Three proposed lower bounds for masses 5, 1 and 1 and charges −1, −1/2 and 8

In the 3D continuum (ħ = 1), three particles with masses 5, 1 and 1 and charges −1, −1/2 and 8 have
H = p₁²/10 + p₂²/2 + p₃²/2 + 1/(2r₁₂) − 8/r₁₃ − 4/r₂₃.
E is the bottom of the spectrum at zero total momentum, with no exchange symmetry imposed.
Test these claims.
(a) Give each attracted particle half of p₃²/2, for reduced masses 10/7 and 2/3, and drop the repulsion: E ≥ −(10/7)·8²/2 − (2/3)·4²/2.
(b) With reduced masses the bare state is exp(−20r₁₃/3 − 2r₂₃), where ⟨r₁₂⟩ ≤ 0.7917. Bazley's projection gives E ≥ −92/3 + min((1/2)/0.7917, 3).
(c) Particle 1 has at least −80/3, and screens particle 2's attraction from 4 to 7/2, so E ≥ −80/3 − (1/2)·(7/2)²/2.

Final and intermediate bounds are rounded outwards (lower ones down, upper ones up) unless marked otherwise, with their coefficients rounded in the safe direction and the masses around a fixed centre up. Gaps come from the printed bounds.

1. A trial state. Any state's mean energy bounds E from above. Put r₁₂ = x + y, r₁₃ = x + z, r₂₃ = y + z, with volume r₁₂r₁₃r₂₃ dx dy dz. For the weight exp(−αx − βy − γz), let Π = αβγ. In units of 1/Π³, the overlap (the integral of 1) is 2(α + β + γ)(αβ + αγ + βγ) − 4Π, and the integral of 1/r₁₂ is 2α²β² + (α + β + γ)Π. By parts, ψ = e^(−F) has ⟨p²⟩ = ⟨∇²F⟩/2. Take ψ = exp(−3r₁₂/2 − 13r₁₃/2 − r₂₃).
ψ² has (α, β, γ) = (16, 5, 15), Π = 1200 and overlap 2·36·395 − 4·1200 = 23640. 1/r₁₂ gives 2·80² + 43200 = 56000, 1/r₁₃ gives 2·240² + 43200 = 158400 and 1/r₂₃ gives 2·75² + 43200 = 54450.
Then p₁² gives (3/2)·56000 + (13/2)·158400 = 1113600, p₂² gives (3/2)·56000 + 54450 = 138450 and p₃² gives (13/2)·158400 + 54450 = 1084050. The kinetic energy is 0.1·1113600 + (1/2)·138450 + (1/2)·1084050 = 722610 and the net attraction is −(1/2)·56000 + 8·158400 + 4·54450 = 1457000.
Multiplying the exponents by λ gives ⟨H⟩ ≤ 30.5673λ² − 61.6328λ. At λ ≈ 1.008, E ≤ −61.6328²/(4·30.5673) ≤ −31.067.

2. A bound that holds. Since p₃² = (p₁ + p₂)² = 0.36p₁² − 9p₂²/16 + (25/16)(0.64p₁ + p₂)², the kinetic energy is at least that of masses 1.79 and 16/7 around a fixed centre. Without 1/(2r₁₂) the ground state is exp(−14.32r₁₃ − 64r₂₃/7), at −57.28 − 128/7 = −13224/175, and the next level is 96/7 higher. The bare ground state has ⟨r₁₂⟩ = 3/28.64 + 3/(128/7) − (3·14.32² + 7·14.32·(64/7) + 3·(64/7)²)/(2·(4106/175)³) ≤ 0.1999, so by Cauchy–Schwarz 1/(2r₁₂) is at least (1/2)/0.1999 times its projector. That lifts this one state and leaves the next level where it is.
E ≥ −13224/175 + min((1/2)/0.1999, 96/7) ≥ −73.065.

3. The claims.
(a) comes to −51.048 (rounded down), and is sound. The two atoms don't commute, but a sum of operators is at least the sum of their minima.
(b) comes to −30.036 (rounded down), and is false: the trial state lies at least 1.031 below it. That state isn't an eigenfunction without repulsion. The term p₁·p₂ takes both signs, and a correlated state can make it negative.
(c) comes to −29.730 (rounded down), and is false: the trial state lies at least 1.337 below it. By Newton's theorem 1/(2r₂₃) is the most that a spherical cloud can repel, so this is an upper bound.

Result: −51.048 ≤ E ≤ −31.067. Relative to the trial state's total binding, 31.067, the gaps are 135% (Bazley) and 64.3% (claim (a)).